Pairing of 7 active electrons in shells of a circular disc: quasi-spin bounds

Above eleven frozen levels, the model keeps four levels at ε = 0, 0.4, 2.3, 2.4 (in model units), with room for 2, 2, 2, 2 time-reversed pairs. Of the 7 electrons, one in level 1 stays unpaired (seniority 1), and its fixed energy 0 is left out. With p_j pairs in level j, and S₊ = Σ S_j₊ creating a pair in any state,
H = 0.8 p₂ + 4.6 p₃ + 4.8 p₄ − G S₊S₋, G = 0.15.
Bound the lowest energy E in this sector.

Bounds are rounded outwards (lower ones down, upper ones up), and the terms that go into them to the safe side. Gaps come from the printed numbers, unless stated otherwise.

Blocking leaves Ω = 1, 2, 2, 2 places for 3 pairs. The levels are quasi-spins 1/2, 1, 1, 1, with S_j₊S_j₋ = p_j(Ω_j − p_j + 1). The Fermi sea p = (1, 2, 0, 0) gives E ≤ 1.6 − 0.15·(1·1 + 2·1) = 1.15. The total quasi-spin is ≤ 7/2, so its Casimir gives S₊S₋ ≤ 3·5 = 15 and E ≥ 1.6 − 0.15·15 = −0.65. The state φ that attains 15 fills each level to 3/7, and has energy (3/7)·20.4 − 2.25 ≤ 6.4929.

Cauchy–Schwarz. With weights w = 0.35, 0.496, 0.079, 0.075 of sum 1, S₊S₋ ≤ Σ S_j₊S_j₋/w_j, so H ≥ Σ f_j(p_j) with convex f_j:
f₁ = −(0.15/0.35) p(2 − p), increments −0.4286
f₂ = 0.8 p − (0.15/0.496) p(3 − p), increments 0.1952, 0.8000
f₃ = 4.6 p − (0.15/0.079) p(3 − p), increments 0.8025, 4.6000
f₄ = 4.8 p − (0.15/0.075) p(3 − p), increments 0.8000, 4.8000
The 3 smallest increments end at 0.8000 (next: 0.8000) and give p = (1, 2, 0, 0), so E ≥ −0.42858 + 0.99516 + 0 + 0 ≥ 0.5665.

Barta. No off-diagonal element of H is positive, so E is at least the least local energy Hψ/ψ of any ψ > 0. With the amplitude Π x_j^p_j on each placement of the 3 pairs, Hψ/ψ = Σ 2ε_j p_j − G[3 + (Σ p_j/x_j)(Σ (Ω_j − p_j) x_j)]. For x = 1, 1, 0.113, 0.108, the five lowest of the 13 fillings p and the highest are
(1, 2, 0, 0): 1.6 − 0.15·(3 + 3·0.442) ≥ 0.9511
(0, 0, 1, 2): 14.2 − 0.15·(3 + 27.36808·3.113) ≥ 0.9704
(0, 0, 2, 1): 14 − 0.15·(3 + 26.95838·3.108) ≥ 0.9820
(1, 0, 2, 0): 9.2 − 0.15·(3 + 18.69912·2.216) ≥ 2.5344
(1, 0, 1, 1): 9.4 − 0.15·(3 + 19.10882·2.221) ≥ 2.5838
(0, 2, 0, 1): 6.4 − 0.15·(3 + 11.25926·1.334) ≥ 3.6970
So E ≥ 0.9511.

Pair vibrations (RPA). Close the lowest two levels, with three pairs and energy 1.6. Let b = S_j₋/√Ω_j above and S_j₊/√Ω_j below. Then b†b is at most the number of excitations and [b, b†] ≤ 1, so Bogoliubov's sum of squares for true bosons, if stable, still bounds H from below. The modes solve
1/z + 2/(z − 0.8) + 2/(4.6 − z) + 2/(4.8 − z) = 1/0.15.
At z = 1.22567 the left side is at most 0.81589 + 4.69848 + 0.59272 + 0.55955 < 1/0.15, so this chemical potential is stable, and the roots below that are ≤ 0.11478 and 1.22567. Their shifts from the closed levels give the zero-point energy, so E ≥ 1.6 − (0.11478 − 0) − (1.22567 − 0.8) ≥ 1.0595.

Two-level pieces. Write H as a sum of three pieces, each with one step of the spectrum and a share of G, so that E is at least the sum of their minima. With q pairs above level k, a piece is tridiagonal in q, for two quasi-spins that Perron–Frobenius makes maximal.
k | piece | quasi-spins | q | lowest ≥
1 | 0.8 q − 0.000015 S₊S₋ | 1/2, 3 | 2 to 3 | 1.59983
2 | 3.8 q − 0.14997 S₊S₋ | 3/2, 2 | 0 to 3 | −0.53816
3 | 0.2 q − 0.000015 S₊S₋ | 5/2, 1 | 0 to 2 | −0.00014
Piece 1 has diagonal (1.599835, 2.39982) and off-diagonal −0.000015·(√12). Shifted by −1.59983, its pivots are 5.00×10⁻⁶, 0.80 > 0.
Piece 2 has diagonal (−0.44991, 2.60024, 6.25027, 10.50018) and off-diagonal −0.14997·(√12, √24, √18). Shifted by 0.53816, its pivots are 0.0883, 0.0801, 0.0524, 3.3 > 0.
Piece 3 has diagonal (−0.000135, 0.19985, 0.399895) and off-diagonal −0.000015·(√18, 4). Shifted by 0.00014, its pivots are 5.00×10⁻⁶, 0.199, 0.40 > 0.
Summing all three, E ≥ 1.0615.

The projected BCS state (S₁₊ + 0.82 S₂₊ + 0.04 S₃₊ + 0.038 S₄₊)³|blocked⟩/3! has a squared norm of about 0.463, the t³ coefficient of (1 + t) (1 + 0.6724 t)² (1 + 0.0016 t)² (1 + 0.001444 t)². It has ⟨p⟩ ≈ 0.994, 1.98, 0.0125, 0.0113 and, from unrounded values, Σ 2ε_j⟨p_j⟩ ≤ 1.697345 and ⟨S₊S₋⟩ ≥ 4.178034, so E ≤ 1.697345 − 0.15·4.178034 ≤ 1.07064. Barta's least and greatest local energies Hψ/ψ for a converged ψ > 0 (13 components, 10 ms) give 1.07028 ≤ E ≤ 1.07029, with ⟨p⟩ ≈ 0.994, 1.98, 0.0124, 0.0112. That upper bound is a gain of 0.07971 on the sea, of which this projected state misses 0.44%.

The column G = 0.15 gives the gap from each lower bound above to 1.07029, as a share of that gain. The other two use their own gains, and retuned, unrounded bounds.
method | G = 0.0375 | G = 0.15 | G = 0.6 | time
Casimir | 10418% | 2158% | 229% | <1 ms
Cauchy–Schwarz | 2584% | 632% | 174% | 60 ms
Barta | 186% | 150% | 31% | 30 ms
bosons | 2.1% | 14% | 103% | 70 ms
two-level pieces | 10% | 11% | 9.9% | 60 ms